Shooting with a truncated series for a Coulomb-plus-linear potential in four dimensions

(a) A particle in four dimensions has H = −∇² + V with V = r/10 − 2/r (ħ²/2m = 1). E₀ is its lowest energy. Enclose E₀ with a few terms of a Taylor series.
(b) As in (a), with V = r/10 − 10/r.
(c) As in (a), with V = r/10 − 16/r.

(a) The ground state has no node, so work among radial states. Here ∇²ψ = ψ″ + 3ψ′/r, with weight r³.

Solve (H − E)Pφ = 0 by a series P = Σcₙrⁿ with c₀ = 1, and cut it off, leaving (H − E)Pφ = Rφ. If P > 0 and R ≥ 0, Barta's inequality gives E₀ ≥ E. If R ≤ 0 up to a first zero of P, then Pφ cut off there is a trial state, and E₀ ≤ E.

With E = −1/4 and φ = e^(−r), n(n + 2)cₙ = (2n − 1)cₙ₋₁ − (3/4)cₙ₋₂ + (1/10)cₙ₋₃. So c₁ = 1/3 and c₂ = (1 − 3/4)/8 = 1/32. Stopping there,
  P = r²/32 + r/3 + 1 > 0
  R = r³/320 + 19r²/1920 + r/160 ≥ 0
so E₀ ≥ −1/4 = −0.25.

With E = −1/10 and φ = e^(−r), n(n + 2)cₙ = (2n − 1)cₙ₋₁ − (9/10)cₙ₋₂ + (1/10)cₙ₋₃. So c₁ = 1/3, c₂ = (1 − 9/10)/8 = 1/80 and c₃ = (1/16 − 3/10 + 1/10)/15 = −11/1200. Stopping there,
  P(10) = 1 + 10/3 + 5/4 − 55/6 < 0
  −R = 11r⁴/12000 − 19r³/2000 + 101r²/2400 = (11/12000)r²(r − 57/11)² + 1153r²/66000 ≥ 0 up to r = 10
so E₀ ≤ −1/10 = −0.1.

So −0.250 ≤ E₀ ≤ −0.100, a gap of 23% of the kinetic energy (0.659). Numerically (uncertified) E₀ ≈ −0.1815. On the same scale the lower bound misses it by 10%, and the upper by 12%.

(b) With E = −111/10 and φ = e^(−7r/2), n(n + 2)cₙ = (7n − 13/2)cₙ₋₁ − (23/20)cₙ₋₂ + (1/10)cₙ₋₃. So c₁ = (1/2)/3 = 1/6 and c₂ = (5/4 − 23/20)/8 = 1/80. Stopping there,
  P = r²/80 + r/6 + 1 > 0
  R = r³/800 + 11r²/4800 + 43r/480 ≥ 0
so E₀ ≥ −111/10 = −11.1.

With E = −11 and φ = e^(−3r), n(n + 2)cₙ = (6n − 7)cₙ₋₁ + 2cₙ₋₂ + (1/10)cₙ₋₃. So c₁ = (−1)/3 = −1/3, c₂ = (−5/3 + 2)/8 = 1/24 and c₃ = (11/24 − 2/3 + 1/10)/15 = −13/1800. Stopping there,
  P(5) = 1 − 5/3 + 25/24 − 65/72 < 0
  −R = 13r⁴/18000 + 37r³/3600 + 131r²/1800 ≥ 0 up to r = 5
so E₀ ≤ −11.

So −11.100 ≤ E₀ ≤ −11.000, a gap of 0.89% of the kinetic energy (11.2). Numerically (uncertified) E₀ ≈ −11.0512. On the same scale the lower bound misses it by 0.44%, and the upper by 0.46%.

(c) With E = −57/2 and φ = e^(−11r/2), n(n + 2)cₙ = (11n − 21/2)cₙ₋₁ − (7/4)cₙ₋₂ + (1/10)cₙ₋₃. So c₁ = (1/2)/3 = 1/6 and c₂ = (23/12 − 7/4)/8 = 1/48. Stopping there,
  P = r²/48 + r/6 + 1 > 0
  R = r³/480 − 19r²/960 + 133r/480 = (1/480)r(r − 19/4)² + 589r/2560 ≥ 0
so E₀ ≥ −57/2 = −28.5.

With E = −142/5 and φ = e^(−11r/2), n(n + 2)cₙ = (11n − 21/2)cₙ₋₁ − (37/20)cₙ₋₂ + (1/10)cₙ₋₃. So c₁ = (1/2)/3 = 1/6, c₂ = (23/12 − 37/20)/8 = 1/120 and c₃ = (3/16 − 37/120 + 1/10)/15 = −1/720. Stopping there,
  P(21) = 1 + 7/2 + 147/40 − 1029/80 < 0
  −R = r⁴/7200 − 49r³/14400 + 163r²/3600 = (1/7200)r²(r − 49/4)² + 563r²/23040 ≥ 0 up to r = 21
so E₀ ≤ −142/5 = −28.4.

So −28.500 ≤ E₀ ≤ −28.400, a gap of 0.35% of the kinetic energy (28.5). Numerically (uncertified) E₀ ≈ −28.4070. On the same scale the lower bound misses it by 0.33%, and the upper by 0.025%.